Enclosing the natural occupation numbers of bromoethane

Bromoethane, C₂H₅Br, has the SMILES CCBr, whose order numbers its heavy atoms. The conformer taken has these (x, y, z) in Å and their images under x → −x: C1 (0, 0.48, −0.65), C2 (0, −0.57, 0.44), Br3 (0, 0.25, 2.21), H on C1 (−0.89, 1.13, −0.59), H on C1 (0, 0, −1.64), H on C2 (−0.89, −1.21, 0.40). Ĥ is the Coulomb Hamiltonian of 8 electrons (44 more are frozen) in 8 orbitals: 6a″² 18a′² 19a′² 7a″² of Hartree–Fock (RHF) in cc-pVDZ, and the span of their 4 most occupied MP2 natural virtuals. Its rounded integrals define a finite-basis problem, not the continuum one. Energies are in mEh, with totals counted from E(RHF) = −2651.040 Eh. The Fock levels are 6a″ −520 (51% on H), 18a′ −473 (50% on Br3), 19a′ −395 (93% on Br3), 7a″ −394 (93% on Br3), 20a′ 305, 8a″ 694, 21a′ 780 and 9a″ 783. Percentages are uncertified weights of orbitals on atoms (all H together) and, below, of vectors in excitations i → a of the RHF determinant (only the largest are listed).

ψ is the lowest of 900 ¹A′ states (in Cs), and n₁ ≥ … ≥ n₈ are the eigenvalues of its spin-summed one-electron density matrix. Given sharp floors L under its energy and β under the next level, bound them from the energies E and occupations of trial states φ: the normalized Møller–Plesset wavefunctions through a given order. Bounds are rounded outwards. Widths are taken from the printed bounds; other table entries, intermediate steps and diagnostics use unrounded values.

As an exception, sums of occupations come from their rounded bounds. The margin (±) from Weyl's inequality is rounded up.

The second ¹A′ level (97% 19a′ → 20a′), rounded down, is β = 346. A verified Cholesky factorization of Ĥ − β plus a rank-one term proves that only ψ lies below it (this step needs the whole matrix, and is not timed below). A converged Temple bound gives L ≈ −47.549. By Eckart, the angle between φ and ψ has sin²θ ≤ (E − L)/(β − L). Half of any orbital's occupation is a probability, sin²α, and no measurement separates two states by more than their angle, so α moves by at most θ. By min–max this holds for each n_k.

Order 2 lies 0.18274 above L, so θ ≤ arcsin √(0.18274/393.549) ≈ 0.02156. Its n₅ = 0.0186 has α = 0.0965, so ψ's lies between 2 sin²(0.0965 − θ) and 2 sin²(0.0965 + θ), in [0.011, 0.028]. Its n₄ = 1.9786 has α = 1.4671, so ψ's lies between 2 sin²(1.4671 − θ) and 2 sin²(1.4671 + θ), in [1.968, 1.987]. Weyl's inequality with the trace distance gives only n₅ = 0.0186 ± 0.0431, which does not even prove it positive. The last column divides by the uncertified true n₅ = 0.0211.
φ | dimension | ms to find φ | E − L | θ ≤ | true θ (uncertified) | n₄ of φ | of ψ | n₅ of φ | of ψ | width/n₅
RHF | 1 | <0.1 | 47.5 | 0.356 | 0.17 | 2 | [1.758, 2] | 0 | [0, 0.242] | 11
order 1 | 81 | 0.4 | 2.28 | 0.0763 | 0.040 | 1.9844 | [1.946, 2] | 0.0123 | [0, 0.048] | 2.3
order 2 | 611 | 0.8 | 0.183 | 0.0216 | 0.011 | 1.9786 | [1.968, 1.987] | 0.0186 | [0.011, 0.028] | 0.81
order 3 | 891 | 1 | 0.0165 | 0.00647 | 0.0033 | 1.9774 | [1.9746, 1.9801] | 0.0204 | [0.0179, 0.0232] | 0.25
order 4 | 900 | 2 | 0.00146 | 0.00193 | 0.00097 | 1.9772 | [1.9763, 1.9781] | 0.0209 | [0.0201, 0.0218] | 0.081

With order 4's θ ≤ 0.00193:
occupation | φ's natural orbital | in φ | α | in ψ
n₁ | 98% 6a″ | 1.9999 | 1.5651 | [1.999882, 1.999971]
n₂ | 90% 19a′ | 1.9842 | 1.4818 | [1.9835, 1.9849]
n₃ | 90% 18a′ | 1.9821 | 1.4760 | [1.9813, 1.9829]
n₄ | 98% 7a″ | 1.9772 | 1.4639 | [1.9763, 1.9781]
n₅ | 100% 20a′ | 0.0209 | 0.1025 | [0.0201, 0.0218]
n₆ | 100% 21a′ | 0.0130 | 0.0807 | [0.0123, 0.0137]
n₇ | 99% 9a″ | 0.0129 | 0.0804 | [0.0122, 0.0136]
n₈ | 99% 8a″ | 0.0098 | 0.0699 | [0.0092, 0.0103]

The weak occupations, from n₅ on, add up to [0.0538, 0.0594], while 8 less the others gives [0.0541, 0.0591]. Between 0.02 and 1.98, a common rule for choosing active orbitals, lie n₄ to n₅, and provably no others. Lowering L by 0.1 would widen n₅ to [0.014, 0.028], by 1 to [0.005, 0.047] and by 10 to [0, 0.133].